Which excitation classes a density-matrix bound needs: H₂PCHNH, (8e, 7o)

The model geometry is C1, with these bond lengths in Å: C–N 1.27; C–P 1.85; N–H1 1.02; C–H2 1.10; P–H3 1.42; P–H4 1.42. Angles: N–C–P 129°, H2–C–P 113°, H3–P–C 96°, H4–P–C 96°, H1–N–C 112°. Dihedrals: N–C–P–H3 31°, H4–P–C–N 126°, H1–N–C–P −5°, H2–C–P–H3 −154°. H is the Coulomb Hamiltonian of 8 electrons in the 7 natural orbitals of a singlet CASSCF/cc-pVDZ solution, with 12 inner orbitals kept full. This finite model is defined by its integrals in double precision, and its lower bounds say nothing about the continuum.

Orbitals (main atomic weights):
1: on N; N 2s 62%, N 2p 27%
2: σ(C–N); N 2p 54%, C 2p 26%
3: σ(N–H1); N 2p 55%, H1 1s 34%
4: π(C–N); N 2p 55%, C 2p 43%
5: π*(C–N); C 2p 52%, N 2p 44%
6: σ*(N–H1); H1 1s 55%, N 2p 29%
7: σ*(C–N); N 2p 28%, C 2p 27%, C 2s 24%

The determinant Φ with occupations |2222000⟩ lies at −435.3495 hartree. E is H's lowest singlet eigenvalue, in millihartree (mEh) from there, and −E will be called the correlation energy. If operators are sorted by whether each index is filled or empty in Φ, which classes tighten the lower bound?

Energy bounds are rounded outwards (lower ones down, upper ones up). The gaps and percentages that follow come from the printed numbers.

⟨H⟩ is linear in the one- and two-electron density matrices (the moments), so its minimum under conditions that every state obeys is a lower bound, here certified in interval arithmetic. The minimizing moments are called the optimum. With annihilators a, occupations n = a†a and their total N, ⟨B†B⟩ ≥ 0 for any linear combination B of monomials aa (D), a†a† (Q) or a†a (G). For aaa (T1) or a†aa (T2), the three-electron terms cancel in ⟨B†B + BB†⟩ ≥ 0. The moments are spin-invariant, and obey the sum rules ⟨X(N − 8)⟩ = ⟨XS_z⟩ = 0 for X = 1 or a†a.

Full CI (490 singlet functions) gives a state Ψ with the leading weights |2222000⟩ 0.945, |2220200⟩ 0.025, |2121101⟩ 0.0078, |2202020⟩ 0.0060, |2211110⟩ 0.0025, |2022002⟩ 0.0024 and occupations 1.996, 1.981, 1.978, 1.934, 0.068, 0.022, 0.021. Ψ proves E ≤ −96.105 and is numerically exact, so a lower bound's gap to that is its own slack. DQG gives E ≥ −103.38 in 0.4 s, a gap of 7.275 mEh, or 7.6% of the correlation energy.

Write o for an annihilator on the filled orbitals 1, 2, 3 and 4, and v for one on the empty 5, 6 and 7. The column Φ has ⟨B†B⟩, or ⟨B†B + BB†⟩, in Φ for a monomial B on distinct spin orbitals. Moments are uncertified. Barring one class of monomials from the B of DQG gives:
class | monomials | Φ | E ≥ without it | factor on the gap
oo (D) | C(8,2) = 28 | 1 | −105.85 | ×1.34
ov (D) | 8×6 = 48 | 0 | −103.45 | ×1.01
vv (D) | C(6,2) = 15 | 0 | −105.85 | ×1.34
o†o† (Q) | C(8,2) = 28 | 0 | −112.16 | ×2.21
o†v† (Q) | 8×6 = 48 | 0 | −107.06 | ×1.51
v†v† (Q) | C(6,2) = 15 | 1 | −111.19 | ×2.07
o†o (G) | 8×8 = 64 | 0 | −119.1 | ×3.16
o†v (G) | 8×6 = 48 | 0 | −426 | ×45.3
v†o (G) | 6×8 = 48 | 1 | −425 | ×45.2
v†v (G) | 6×6 = 36 | 0 | −121.3 | ×3.46

Without oo, the optimum violates D, for example on orbitals 4 [π(C–N)], 5 [π*(C–N)] and 6 [σ*(N–H1)]. Take B₁ = a₄↓a₄↑, B₂ = a₅↓a₅↑ and B₃ = a₆↓a₆↑.
rounded mean of | Ψ | optimum
B₁†B₁ = n₄↑n₄↓ | 0.960 | 0.960
B₂†B₂ = n₅↑n₅↓ | 0.028 | 0.031
B₃†B₃ = n₆↑n₆↓ | 0.009 | 0.010
B₁†B₂ = a†₄↑a†₄↓a₅↓a₅↑ | −0.158 | −0.169
B₁†B₃ = a†₄↑a†₄↓a₆↓a₆↑ | −0.005 | −0.017
B₂†B₃ = a†₅↑a†₅↓a₆↓a₆↑ | 0.002 | −0.011
For B = B₁ + 4B₂ + 3B₃, the last column gives ⟨B†B⟩ = 0.960 + 16×0.031 + 9×0.010 − 8×0.169 − 6×0.017 − 24×0.011 = −0.172, against 0.243 in Ψ.

Without o†o†, the optimum violates Q, for example on orbitals 1 [on N], 4 [π(C–N)] and 5 [π*(C–N)]. Take B₁ = a†₅↑a†₅↓, B₂ = a†₄↑a†₄↓ and B₃ = a†₁↑a†₁↓.
rounded mean of | Ψ | optimum
B₁†B₁ = (1−n₅↑)(1−n₅↓) = 1 − n₅↑ − n₅↓ + n₅↑n₅↓ | 0.959 | 0.951
B₂†B₂ = (1−n₄↑)(1−n₄↓) = 1 − n₄↑ − n₄↓ + n₄↑n₄↓ | 0.026 | 0.030
B₃†B₃ = (1−n₁↑)(1−n₁↓) = 1 − n₁↑ − n₁↓ + n₁↑n₁↓ | 0.001 | 0.003
B₁†B₂ = a₅↓a₅↑a†₄↑a†₄↓ = a†₄↑a†₄↓a₅↓a₅↑ | −0.158 | −0.176
B₁†B₃ = a₅↓a₅↑a†₁↑a†₁↓ = a†₁↑a†₁↓a₅↓a₅↑ | −0.030 | −0.063
B₂†B₃ = a₄↓a₄↑a†₁↑a†₁↓ = a†₁↑a†₁↓a₄↓a₄↑ | 0.005 | −0.007
For B = B₁ + 3B₂ + 3B₃, the last column gives ⟨B†B⟩ = 0.951 + 9×0.030 + 9×0.003 − 6×0.176 − 6×0.063 − 18×0.007 = −0.312, against 0.164 in Ψ.

Without o†v, the optimum violates G, for example on orbitals 2 [σ(C–N)], 4 [π(C–N)], 5 [π*(C–N)] and 7 [σ*(C–N)]. Take B₁ = a†₅↓a₄↓, B₂ = a†₄↑a₅↑ and B₃ = a†₂↑a₇↑.
rounded mean of | Ψ | optimum
B₁†B₁ = n₄↓(1−n₅↓) = n₄↓ − n₄↓n₅↓ | 0.965 | 0.927
B₂†B₂ = (1−n₄↑)n₅↑ = n₅↑ − n₄↑n₅↑ | 0.032 | 0.071
B₃†B₃ = (1−n₂↑)n₇↑ = n₇↑ − n₂↑n₇↑ | 0.008 | 0.071
B₁†B₂ = a†₄↓a₅↓a†₄↑a₅↑ = a†₄↑a†₄↓a₅↓a₅↑ | −0.158 | −0.257
B₁†B₃ = a†₄↓a₅↓a†₂↑a₇↑ = −a†₂↑a†₄↓a₇↑a₅↓ | 0.051 | 0.233
B₂†B₃ = a†₅↑a₄↑a†₂↑a₇↑ = −a†₂↑a†₅↑a₇↑a₄↑ | −0.012 | 0.000
For B = B₁ + 2B₂ − 2B₃, the last column gives ⟨B†B⟩ = 0.927 + 4×0.071 + 4×0.071 − 4×0.257 − 4×0.233 − 8×0.000 = −0.465, against 0.385 in Ψ.

Now add one three-index class to DQG. An eigenvalue is the least value of a condition's mean square over B with coefficients of norm 1, here at the DQG optimum (– if above −10⁻⁵).
class | monomials | Φ | eigenvalue | E ≥ | gap closed
ooo (T1) | C(8,3) = 56 | 1 | – | −103.38 | 0%
oov (T1) | C(8,2)×6 = 168 | 0 | −0.0031 | −101.54 | 25%
ovv (T1) | 8×C(6,2) = 120 | 0 | −0.0029 | −102.56 | 11%
vvv (T1) | C(6,3) = 20 | 1 | – | −103.38 | 0%
o†oo (T2) | 8×C(8,2) = 224 | 0 | −0.00078 | −103.14 | 3.3%
o†ov (T2) | 8×8×6 = 384 | 0 | −0.0025 | −101.16 | 31%
o†vv (T2) | 8×C(6,2) = 120 | 1 | – | −103.38 | 0%
v†oo (T2) | 6×C(8,2) = 168 | 1 | – | −103.38 | 0%
v†ov (T2) | 6×8×6 = 288 | 0 | −0.0026 | −101.76 | 22%
v†vv (T2) | 6×C(6,2) = 90 | 0 | – | −103.38 | 0%

Within o†ov, the DQG optimum violates T2, for example on orbitals 1 [on N] and 5 [π*(C–N)]. For B = a†₁↓a₅↑a₁↑ (braces are anticommutators), {B†, B} = n₁↑(1−n₁↓)n₅↑ + (1−n₁↑)n₁↓(1−n₅↑) = n₁↓ − n₁↑n₁↓ + n₁↑n₅↑ − n₁↓n₅↑ has the mean 0.0001 in Ψ, but −0.0004 in that optimum. Alone, this inequality gives E ≥ −103.29, closing 1.2% of the gap.

Two classes in the same B also bring their cross terms. The best six of the 21 pairs within T1 or T2:
pair | their separate shares | E ≥ | gap closed
o†oo with v†ov | 3.3% and 22% | −99.39 | 55%
o†ov with v†vv | 31% and 0% | −99.63 | 52%
o†ov with v†oo | 31% and 0% | −99.90 | 48%
o†ov with v†ov | 31% and 22% | −100.00 | 46%
oov with ovv | 25% and 11% | −100.51 | 39%
ooo with ovv | 0% and 11% | −100.62 | 38%

Across o†oo and v†ov, the DQG optimum violates T2, for example on orbitals 2 [σ(C–N)], 3 [σ(N–H1)], 4 [π(C–N)], 5 [π*(C–N)] and 6 [σ*(N–H1)]. Take B₁ = a†₄↓a₃↓a₃↑, B₂ = a†₅↓a₆↓a₂↑ and B₃ = a†₅↓a₆↓a₃↑, with {B₁†, B₂} = 0.
rounded mean of | Ψ | DQG
{B₁†, B₁} = n₃↑n₃↓(1−n₄↓) + (1−n₃↑)(1−n₃↓)n₄↓ = n₄↓ + n₃↑n₃↓ − n₃↑n₄↓ − n₃↓n₄↓ | 0.0369 | 0.0380
{B₂†, B₂} = n₂↑(1−n₅↓)n₆↓ + (1−n₂↑)n₅↓(1−n₆↓) | 0.0119 | 0.0100
{B₃†, B₃} = n₃↑(1−n₅↓)n₆↓ + (1−n₃↑)n₅↓(1−n₆↓) | 0.0049 | 0.0029
{B₁†, B₃} = [n₃↑ + (1−n₃↑)]a†₃↓a†₅↓a₆↓a₄↓ = a†₃↓a†₅↓a₆↓a₄↓ | −0.0090 | −0.0104
{B₂†, B₃} = [(1−n₅↓)n₆↓ − n₅↓(1−n₆↓)]a†₂↑a₃↑ = −(n₅↓ − n₆↓)a†₂↑a₃↑ | −0.0037 | −0.0039
For B = B₁ + B₂ + 3B₃, the last column gives ⟨B†B + BB†⟩ = 0.0380 + 0.0100 + 9×0.0029 − 6×0.0104 − 6×0.0039 = −0.0117, against 0.0167 in Ψ. Alone, this 3×3 block gives E ≥ −103.33, closing 0.7% of the gap.

Across o†ov and v†vv, the DQG optimum violates T2, for example on orbitals 2 [σ(C–N)], 3 [σ(N–H1)], 6 [σ*(N–H1)] and 7 [σ*(C–N)]. Take B₁ = a†₃↓a₆↑a₂↓ and B₂ = a†₆↓a₇↓a₆↑.
rounded mean of | Ψ | DQG
{B₁†, B₁} = n₂↓(1−n₃↓)n₆↑ + (1−n₂↓)n₃↓(1−n₆↑) = n₃↓ − n₂↓n₃↓ + n₂↓n₆↑ − n₃↓n₆↑ | 0.0150 | 0.0164
{B₂†, B₂} = n₆↑(1−n₆↓)n₇↓ + (1−n₆↑)n₆↓(1−n₇↓) | 0.0033 | 0.0012
{B₁†, B₂} = −[n₆↑ + (1−n₆↑)]a†₂↓a†₆↓a₇↓a₃↓ = −a†₂↓a†₆↓a₇↓a₃↓ | −0.0051 | −0.0056
In the last column the cross term's size exceeds the Cauchy–Schwarz limit √(0.0164×0.0012) = 0.0044. For B = B₁ + 3B₂, ⟨B†B + BB†⟩ = 0.0164 + 9×0.0012 − 6×0.0056 = −0.0064, against 0.0141 in Ψ. Alone, this 2×2 block gives E ≥ −103.32, closing 0.8% of the gap.

From the best pair, classes are added according to the eigenvalue that they expose at the last optimum.
added | eigenvalue | spin-adapted operators | E ≥ | gap over −E | DQG gap closed | seconds
o†oo, v†ov | −0.0046 | 196 | −99.39 | 3.4% | 55% | 0.9
o†ov | −0.0020 | 340 | −98.56 | 2.6% | 66% | 1.7
o†vv | −0.0011 | 388 | −97.112 | 1.0% | 86% | 2.2
v†vv | −0.00028 | 424 | −96.818 | 0.74% | 90% | 4.0
v†oo | −0.00024 | 490 | −96.389 | 0.30% | 96% | 5.4
ooo, oov, ovv, vvv | not calculated | 637 | −96.389 | 0.30% | 96% | 4.5

With 31% of the operators, o†oo and v†ov bring 57% of what all of T1 and T2 bring.